Weighted clusters for the spin-1/2 Heisenberg model on a modulated pyrochlore lattice, J = (1, 0.6, 0.5)

Spins 1/2 sit on an infinite pyrochlore lattice with a periodic pattern of couplings. Its 3D cell has four sites (A1 to A4), and A2(0,1,1) is A2 shifted by (0,1,1) cells. Each cell's twelve bonds form three symmetry classes:
class 1, J₁ = 1: A1–A2(0,1,1), A3–A4 (making dimers)
class 2, J₂ = 0.6: A1–A2, A3–A4(1,0,0) (making dimers)
class 3, J₃ = 0.5: A1–A3, A1–A3(0,0,1), A1–A4, A1–A4(1,0,1), A2–A3, A2–A3(0,−1,0), A2–A4, A2–A4(1,−1,0) (making a connected net)
H = Σ J Sᵢ·Sⱼ counts each bond once, with ħ = 1. Bound the ground-state energy per site, e.

Bounds are rounded outwards (lower ones down, upper ones up). Gaps and percentages come from the printed numbers.

Let c₁, c₂, c₃ be the means of ⟨S·S⟩ over each class. Then e = 0.5 c₁ + 0.3 c₂ + c₃. Adding angular momenta shows c₁ + c₂ ≥ −1 on a two-arm star (A1, A2, A2(0,1,1)), c₁ + 2c₃ ≥ −3/4 on a triangle (A1, A3, A4) and c₂ + 2c₃ ≥ −3/4 on a triangle (A1, A2, A3). Multiplying by 0.15, 0.35 and 0.15 and summing gives e ≥ −0.5250.

Any state bounds e from above. These repeat a unit along the given cell vectors, perhaps with commuting or disjoint gates on top, so that interval arithmetic can evaluate them on the infinite lattice.
optimized unit | repeated by | e ≤
four unentangled spins | (1,0,0) (0,1,0) (0,0,1) | −0.2 + 10⁻⁶
four spins with 12 commuting gates exp(−iθSᶻSᶻ), one a bond, in local axes | (1,0,0) (0,1,0) (0,0,1) | −0.375 + 10⁻⁶
one 16-site cluster | (1,1,1) (1,0,−1) (1,−1,1) | −0.3825
one 16-site cluster joined by four 4-site gates | (1,0,1) (1,0,−1) (1,−2,−1) | −0.3828

For Anderson's cluster bound, spread one cell's total couplings, 2 for c₁, 1.2 for c₂ and 4 for c₃, over the matching terms in a cluster, to make an operator W. Averaged over its symmetry copies, ⟨W⟩ = 4e in the ground state, so e ≥ λ/4 for its lowest eigenvalue λ. The weights can be tuned, and other terms added with weights that cancel over equivalent places, since neither changes that average. These are six of 50 clusters tried with tuned weights, each the best trade-off of bound and simplicity in its size range, except IV, picked as a weaker contrast:
I, a class-3 bond with four of its eight neighbours: A1, A3, A2, A4, A2(0,1,0), A4(1,0,0)
II, A1 with its six neighbours and one further site: A1, A2, A2(0,1,1), A1(0,−1,−1), A3, A4, A3(0,0,1), A4(1,0,1)
III, A1 with its six neighbours and four further sites: A1, A2, A2(0,1,1), A1(0,−1,−1), A3, A4, A3(0,0,1), A4(1,0,1), A1(0,1,1), A3(0,1,1), A4(0,1,1)
IV, a tetrahedron with eight of its twelve neighbours: A1, A2, A3, A4, A1(0,−1,−1), A2(0,1,1), A3(−1,0,0), A4(1,0,0), A3(0,−1,0), A3(0,0,1), A4(1,−1,0), A4(1,0,1)
V, A1 with its six neighbours and six further sites: A1, A2, A2(0,1,1), A1(0,−1,−1), A3, A4, A3(0,0,1), A4(1,0,1), A1(0,1,1), A3(0,−1,0), A4(1,−1,0), A3(0,1,1), A4(0,1,1)
VI, a class-1 bond with its eight neighbours and six further sites: A1, A2(0,1,1), A3(0,0,1), A4(1,0,1), A2, A1(0,1,1), A1(0,−1,−1), A2(0,2,2), A3, A4, A3(0,1,1), A4(0,1,1), A3(0,−1,0), A4(1,−1,0), A3(0,1,2), A4(1,1,2)

The table has certified lower bounds on e, with the number of free weights in brackets. The gap is from a row's best bound to the best trial state's energy, relative to that energy's magnitude, 0.3828.
cluster | sites | bonds by class | equal weights | tuned weights | added pair terms | added four-site terms | gap | seconds
I | 6 | 1+2+6 | −0.6127 | −0.4365 (6) | −0.4365 (7) | −0.4365 (13) | 14% | 0.1
II | 8 | 3+2+8 | −0.5030 | −0.4247 (6) | −0.4245 (8) | −0.4243 (20) | 11% | 0.3
III | 11 | 4+3+12 | −0.4821 | −0.4079 (10) | −0.4076 (18) | not run | 6.5% | 0.9
IV | 12 | 3+5+12 | −0.4919 | −0.4242 (5) | −0.4242 (7) | −0.4242 (16) | 11% | 3
V | 13 | 4+4+16 | −0.5041 | −0.4067 (13) | −0.4064 (26) | not run | 6.2% | 8
VI | 16 | 5+5+20 | −0.5179 | −0.4059 (8) | −0.4059 (15) | not run | 6.0% | 27
On VI, tuned weights close 83% of the gap from −0.5179 and added pair terms none. The 11 sites of III beat the 12 of IV by 0.0166.

Number the sites of V from 1 to 13. Each row's terms share its weight evenly.
for | terms | equal weight | mean in a ground state of that W | tuned weight
c₁ | 1–3 | 0.5 | −0.617 | 1.409
c₁ | 2–4 | 0.5 | −0.714 | 0.43
c₁ | 5–6 | 0.5 | −0.750 | 0.08
c₁ | 12–13 | 0.5 | −0.750 | 0.081
c₂ | 1–2 | 0.3 | −0.168 | 0.706
c₂ | 3–9 | 0.3 | −0.334 | 0.468
c₂ | 7–8 | 0.3 | −0.750 | 0.019
c₂ | 10–11 | 0.3 | −0.750 | 0.007
c₃ | 1–5, 1–6 | 0.5 | 0.000 | 0.52
c₃ | 1–7, 1–8 | 0.5 | 0.000 | 0.739
c₃ | 2–5, 2–6 | 0.5 | 0.000 | 0.504
c₃ | 2–10, 2–11 | 0.5 | 0.000 | 0.287
c₃ | 3–7, 3–8 | 0.5 | 0.000 | 0.803
c₃ | 3–12, 3–13 | 0.5 | 0.000 | 0.756
c₃ | 4–10, 4–11 | 0.5 | 0.000 | 0.187
c₃ | 9–12, 9–13 | 0.5 | 0.000 | 0.204
Equal weights let c₂ be −0.750 on 10–11 but −0.168 on the equivalent 1–2. Tuning gives these two terms the weights 0.0070 and 0.71, and both means become −0.246 in a mixture of the tuned W's lowest states. For total Sᶻ = 1/2, 3/2, 5/2, 7/2, 9/2, W's lowest levels are −1.6270, −1.6268, −1.6268, −1.6124, −1.5611, and no other sector goes below the least of them. With these rounded weights, interval Cholesky factorization proves W ≥ −1.6271, so e ≥ −0.4068. The table's −0.4067 comes from a separate certificate, with the weights tuned to seven decimals.

That optimum still tells apart operators that the lattice makes equivalent. Added terms equalize the set below, the best of up to four tried, using one of the 13 further free weights.
added terms | mean beforehand | weight
S·S on 2–12, 2–13 | −0.012 | 0.0638
S·S on 5–9, 6–9 | −0.056 | −0.0638
The 16 earlier weights are now 1.414, 0.435, 0.0863, 0.0647, 0.705, 0.4695, 0.0189, 0.0066, 0.6553, 0.7437, 0.5382, 0.2914, 0.8084, 0.6111, 0.1913, 0.1606. With this rounding, W ≥ −1.6260, so e ≥ −0.4065, a gain of 0.0003. The table's −0.4064 comes from a separate certificate, with all 26 free weights tuned to seven decimals.

The best lower bound is the table's entry for VI with tuned weights, whose certificate isn't printed. So −0.4059 ≤ e ≤ −0.3828, which is 0.1828 to 0.2059 below the unentangled state's −0.2. Diagonalizing 20 sites with periods (2,0,1) (1,−1,1) (0,1,2) gives an uncertified −0.3983.
uncertified mean | optimum of cluster VI | best trial state | difference × coefficient in e
c₁ | −0.6352 | −0.7220 | −0.0434
c₂ | −0.2367 | −0.0669 | 0.0509
c₃ | −0.0172 | −0.0018 | 0.0154
The last column adds up to 0.0229, which differs from cluster VI's gap of 0.0231 owing to rounding.

Retuning cluster V, without added terms, at other values of J₃ gives these bounds, beside its uncertified means:
J₃ | e ≥ | c₁ | c₂ | c₃
−0.1 | −0.4002 | −0.68 | −0.21 | 0.002
0.1 | −0.4002 | −0.68 | −0.21 | −0.002
0.3 | −0.4019 | −0.66 | −0.22 | −0.01
0.7 | −0.4233 | −0.48 | −0.21 | −0.09
0.9 | −0.5035 | 0.01 | 0.08 | −0.29
1.3 | −0.7667 | 0.15 | 0.17 | −0.34
Used as a trial state at another J₃, the original ground state has energy e + (2c₃)(J₃ − 0.5), which can't be below that row's bound. Since e ≤ −0.3828, J₃ = 0.7 gives c₃ ≥ (−0.4233 + 0.3828)/0.4 ≥ −0.102 and J₃ = −0.1 gives c₃ ≤ (−0.4002 + 0.3828)/(−1.2) ≤ 0.015.